Moment bounds for a ligand-bridged chain of ions of spin 1/2, 3/2 and 1/2, with an extra electron

The cluster has seven orbitals and 10 electrons, with model parameters in eV:
- ions A and C: orbital d₁ at ε = −4; U = 8
- ligands L and M: orbital p at ε = 0; no interaction
- ion B: orbitals d₁, d₂ and d₃ at ε = −16; U = 8, J = 1
Each atom has Σ εᵢnᵢ + U Σ nᵢ↑nᵢ↓, plus Kanamori's (U − 5J/2)nᵢnⱼ − 2J Sᵢ·Sⱼ + J(c†ᵢ↑c†ᵢ↓cⱼ↓cⱼ↑ + h.c.) for each pair of its orbitals. The hopping −t Σσ (c†ᵢσ cⱼσ + h.c.) has t = 1.2 for A(d₁)–L(p), B(d₁)–L(p), B(d₁)–M(p) and C(d₁)–M(p).

E(S) is this finite model's lowest energy with total spin S, measured from −37 eV, the rounded minimum without hopping. Do high-degree operators on single atoms or bilinears between atoms give the better lower bound?

Bounds are rounded outwards (lower ones down, upper ones up). Gaps and percentages come from the printed numbers.

Writing n(s) for n electrons with spin s, the interacting atoms have these lowest energies at and near their fillings:
- A and C: 0(0) at 0; 1(1/2) at −4; 2(0) at 0
- B: 2(0) at −25; 2(1) at −27; 3(1/2) at −30; 3(3/2) at −33; 4(0) at −27; 4(1) at −29

Without hopping, a lowest state has 1(1/2) on A, 2(0) on L, 3(3/2) on B, 2(0) on M and 2(0) on C, at −4 − 33. With it, numerical eigenvectors give E(0) ≤ −1.0917, E(1) ≤ −1.2144 and E(2) ≤ −1.2168. For certified lower bounds we minimize ⟨H⟩ over symmetric moments that make ⟨X†Y⟩ positive semidefinite for X and Y in one list for the whole cluster, in a state annihilated by Σnᵢ − 10, by the total Sᶻ − S and S⁺, and by operators that lead to an impossible sector. The list always has 1, c, c† and the bilinears within each atom.

One route adds the bilinears between atoms, which gives the D, Q and G conditions. The other makes each interacting atom's density matrix positive, and adds the spin-½ parts of its cubic operators c†cc and quintic ones c†c†ccc, with adjoints, in which just one orbital, a hopping one, appears an odd number of times. For example, with B's orbitals numbered in order, the commutator of c₁↑ with that atom's energy is −16c₁↑ + 8n₁↓c₁↑ + 5n₂↑c₁↑ + 6n₂↓c₁↑ − S⁻₂c₁↓ + c†₁↓c₂↓c₂↑ + 5n₃↑c₁↑ + 6n₃↓c₁↑ − S⁻₃c₁↓ + c†₁↓c₃↓c₃↑. Spin dressing adds Sᶻc↑ + S⁻c↓, with an ion's spin and another atom's hopping electron.

constraints | moments for each S | seconds | E(0) ≥ | E(1) ≥ | E(2) ≥ | gap/|E(1)|
atomic density matrices | 63, 119, 119 | 0.3 | −2.093 | −1.910 | −1.2169 | 57%
those + cubic | 80, 153, 153 | 0.8 | −1.476 | −1.454 | −1.2169 | 20%
those + cubic + quintic | 110, 213, 213 | 1.4 | −1.404 | −1.390 | −1.2169 | 14%
DQG | 138, 319, 319 | 0.8 | −1.1278 | −1.600 | −1.2169 | 32%
DQG + atomic density matrices | 157, 357, 357 | 1.7 | −1.1093 | −1.2965 | −1.2169 | 6.8%
both routes | 192, 427, 427 | 2.2 | −1.1061 | −1.2610 | −1.2169 | 3.8%
both + spin dressing | 304, 673, 673 | 4.6 | −1.0961 | −1.2407 | −1.2169 | 2.2%

For the triplet, which hopping takes down to −1.21 eV, DQG leaves 2.2 times the gap that the atomic route does. The trial states put the triplet 2.4 meV above the quintet, but the best bracket on E(1) is 26.3 meV wide, so the table doesn't prove that order. These are some uncertified optimal moments for S = 1, each rounded on its own, where a hop is Σσ (c†c + h.c.).

mean of | first row | with cubic | DQG | last row | trial state, symmetrized
electrons in A(d₁) | 1.185 | 1.301 | 1.305 | 1.371 | 1.430
electrons in L(p) | 1.818 | 1.858 | 1.906 | 1.876 | 1.878
electrons in B(d₁) | 1.105 | 1.265 | 1.093 | 1.318 | 1.383
electrons in B(d₂) | 1.444 | 1.208 | 1.242 | 1.095 | 1.000
spin squared on A | 0.611 | 0.523 | 0.521 | 0.471 | 0.426
spin squared on B | 1.956 | 2.555 | 2.678 | 2.824 | 3.061
hop A(d₁)–L(p) | 0.706 | 0.548 | 0.436 | 0.487 | 0.464
hop L(p)–B(d₁) | 0.718 | 0.535 | 0.369 | 0.472 | 0.465
spin product of A and B | −0.321 | −0.469 | −0.448 | −0.365 | −0.382

Scaling every hopping changes the comparison as follows, leaving out S = 2 (within 1 meV throughout).

S | factor | E(S) ≤ | with cubic | gap | DQG | gap
0 | 0.25 | −0.06521 | −0.1023 | 57% | −0.06542 | 0.32%
0 | 0.5 | −0.2634 | −0.402 | 53% | −0.2668 | 1.3%
0 | 2 | −4.4090 | −4.638 | 5.2% | −4.4921 | 1.9%
0 | 4 | −13.7371 | −13.940 | 1.5% | −13.7919 | 0.40%
1 | 0.25 | −0.0838 | −0.1006 | 20% | −0.686 | 719%
1 | 0.5 | −0.3270 | −0.3942 | 21% | −0.871 | 166%
1 | 2 | −4.2561 | −4.576 | 7.5% | −4.381 | 2.9%
1 | 4 | −13.6358 | −13.799 | 1.2% | −13.6393 | 0.026%